Testing a trial state with one node for a linear-plus-cubic potential in three dimensions

(a) A particle in three dimensions has H = −∇² + V with V = 4r³ + 2r (ħ²/2m = 1). E₀ < E₁ < … are its levels among radial states. Here ∇²ψ = ψ″ + 2ψ′/r, with weight r². The state ψ = (r − 7/8)φ with φ = e^(−2r) has as many nodes as the eigenfunction of E₁, and mean energy C. Prove or refute the claim E₁ ≤ C.
(b) As in (a), with V = 9r³ + 2r, ψ = (r − 3/4)φ and φ = e^(−3r).

Bounds are rounded outwards (lower ones down, upper ones up), and C is rounded towards E₁. Gaps and percentages come from the rounded numbers as printed.

(a) The variational principle covers the trial state only if it is orthogonal to the exact lowest state. Here ψ′/φ = 11/4 − 2r. Averaging over the normalized φ², ⟨rⁿ⁺¹⟩/⟨rⁿ⟩ = (n + 3)/4, so ⟨r⟩ = 3/4, ⟨r²⟩ = 3/4, ⟨r³⟩ = 15/16, ⟨r⁴⟩ = 45/32 and ⟨r⁵⟩ = 315/128. Then
  norm = ⟨r² − 7r/4 + 49/64⟩ = 3/4 − 21/16 + 49/64 = 13/64
  kinetic = ⟨4r² − 11r + 121/16⟩ = 3 − 33/4 + 121/16 = 37/16
  potential = ⟨4r⁵ − 7r⁴ + 81r³/16 − 7r²/2 + 49r/32⟩ = 315/32 − 315/32 + 1215/256 − 21/8 + 147/128 = 837/256
so C = (37/16 + 837/256)/(13/64) = 1429/52 > 27.48.

Let ξ = P exp(−∫W dr) have one node. States that vanish at ξ's node form a subspace of codimension one, on which Barta's argument works on each side, so E₁ ≥ inf U with U = Hξ/ξ = V + div W − W² + (2WP′ − ∇²P)/P and div W = W′ + 2W/r. W is chosen to cancel the pole, and primes mean d/dr. Take P = r − 3/4 and W = 41r/12 − 59/48. Then
  2WP′ − ∇²P = 41r/6 − 59/24 − 2/r = (41/6 + 8/(3r))(r − 3/4)
  V + div W − W² = 4r³ − 1681r²/144 + 2995r/288 + 20135/2304 − 59/(24r)
  U = 4r³ − 1681r²/144 + 2995r/288 + 35879/2304 + 5/(24r)
  r(U − 91/5) = 4r⁴ − 1681r³/144 + 2995r²/288 − 30269r/11520 + 5/24 = (r − 1/6)²[4(r − 1489/1152)² + 11231/331776] + (1/8)(r − 5/12)² + 31r/11520 + 1/15552 ≥ 0
so E₁ ≥ 91/5 = 18.2.

A second Ritz value is always an upper bound. Take φ = r² e^(−5r) and the orthogonal χ = (r − 7/10)φ. Matrix elements are taken as (g, Hh) = ∫(g′h′ + Vgh). Averaging over the normalized φ², ⟨rⁿ⁺¹⟩/⟨rⁿ⟩ = (n + 7)/10, so ⟨1/r²⟩ = 10/3, ⟨1/r⟩ = 5/3, ⟨r⟩ = 7/10, ⟨r²⟩ = 14/25, ⟨r³⟩ = 63/125, ⟨r⁴⟩ = 63/125 and ⟨r⁵⟩ = 693/1250. Then
  (φ, Hφ) = ⟨4r³ + 2r + 25 − 20/r + 4/r²⟩ = 252/125 + 7/5 + 25 − 100/3 + 40/3 = 1052/125
  (φ, Hχ) = ⟨4r⁴ − 14r³/5 + 2r² + 118r/5 − 85/2 + 20/r − 14/(5r²)⟩ = 252/125 − 882/625 + 28/25 + 413/25 − 85/2 + 100/3 − 28/3 = −319/1250
  (χ, Hχ) = ⟨4r⁵ − 28r⁴/5 + 99r³/25 + 111r²/5 − 3201r/50 + 225/4 − 91/(5r) + 49/(25r²)⟩ = 1386/625 − 1764/625 + 6237/3125 + 1554/125 − 22407/500 + 225/4 − 91/3 + 98/15 = 9119/6250
  ‖χ‖² = ⟨r² − 7r/5 + 49/100⟩ = 14/25 − 49/50 + 49/100 = 7/100
The Ritz values solve (E − 1052/125)(E − 18238/875) = 101761/109375, so E₀ ≤ 12801/875 − √((5437/875)² + 101761/109375) < 8.35 and E₁ ≤ 12801/875 + √((5437/875)² + 101761/109375) < 20.92. That is less than C, so the claim is true here.

So 18.20 ≤ E₁ ≤ 20.92, a gap of 25% of the spacing E₁ − E₀ (11.1). Numerically (uncertified) E₁ ≈ 18.552. On the same scale the lower bound misses it by 3.2%, and the upper by 21%.

(b) Here ψ′/φ = 13/4 − 3r. Averaging over the normalized φ², ⟨rⁿ⁺¹⟩/⟨rⁿ⟩ = (n + 3)/6, so ⟨r⟩ = 1/2, ⟨r²⟩ = 1/3, ⟨r³⟩ = 5/18, ⟨r⁴⟩ = 5/18 and ⟨r⁵⟩ = 35/108. Then
  norm = ⟨r² − 3r/2 + 9/16⟩ = 1/3 − 3/4 + 9/16 = 7/48
  kinetic = ⟨9r² − 39r/2 + 169/16⟩ = 3 − 39/4 + 169/16 = 61/16
  potential = ⟨9r⁵ − 27r⁴/2 + 113r³/16 − 3r² + 9r/8⟩ = 35/12 − 15/4 + 565/288 − 1 + 9/16 = 199/288
so C = (61/16 + 199/288)/(7/48) = 1297/42 > 30.8.

The harmonic potential V₀ = 121r²/9 has levels eₙ = (11/3)(4n + 3). Since
  V − V₀ + 127/50 = 9r³ − 121r²/9 + 2r + 127/50 = (r − 9/10)²(9r + 101/360) + (99/40)(r − 29/30)² ≥ 0
min–max gives E₁ ≥ 77/3 − 127/50 = 3469/150.

Take φ = r² e^(−5r) and the orthogonal χ = (r − 7/10)φ. Averaging over the normalized φ², ⟨rⁿ⁺¹⟩/⟨rⁿ⟩ = (n + 7)/10, so ⟨1/r²⟩ = 10/3, ⟨1/r⟩ = 5/3, ⟨r⟩ = 7/10, ⟨r²⟩ = 14/25, ⟨r³⟩ = 63/125, ⟨r⁴⟩ = 63/125 and ⟨r⁵⟩ = 693/1250. Then
  (φ, Hφ) = ⟨9r³ + 2r + 25 − 20/r + 4/r²⟩ = 567/125 + 7/5 + 25 − 100/3 + 40/3 = 1367/125
  (φ, Hχ) = ⟨9r⁴ − 63r³/10 + 2r² + 118r/5 − 85/2 + 20/r − 14/(5r²)⟩ = 567/125 − 3969/1250 + 28/25 + 413/25 − 85/2 + 100/3 − 28/3 = 313/625
  (χ, Hχ) = ⟨9r⁵ − 63r⁴/5 + 641r³/100 + 111r²/5 − 3201r/50 + 225/4 − 91/(5r) + 49/(25r²)⟩ = 6237/1250 − 3969/625 + 40383/12500 + 1554/125 − 22407/500 + 225/4 − 91/3 + 98/15 = 24223/12500
  ‖χ‖² = ⟨r² − 7r/5 + 49/100⟩ = 14/25 − 49/50 + 49/100 = 7/100
The Ritz values solve (E − 1367/125)(E − 24223/875) = 391876/109375, so E₀ ≤ 16896/875 − √((7327/875)² + 391876/109375) < 10.8 and E₁ ≤ 16896/875 + √((7327/875)² + 391876/109375) < 27.9. That is less than C, so the claim is true here.

So 23.1 ≤ E₁ ≤ 27.9, a gap of 32% of the spacing E₁ − E₀ (15.1). Numerically (uncertified) E₁ ≈ 24.61. On the same scale the lower bound misses it by 10%, and the upper by 22%.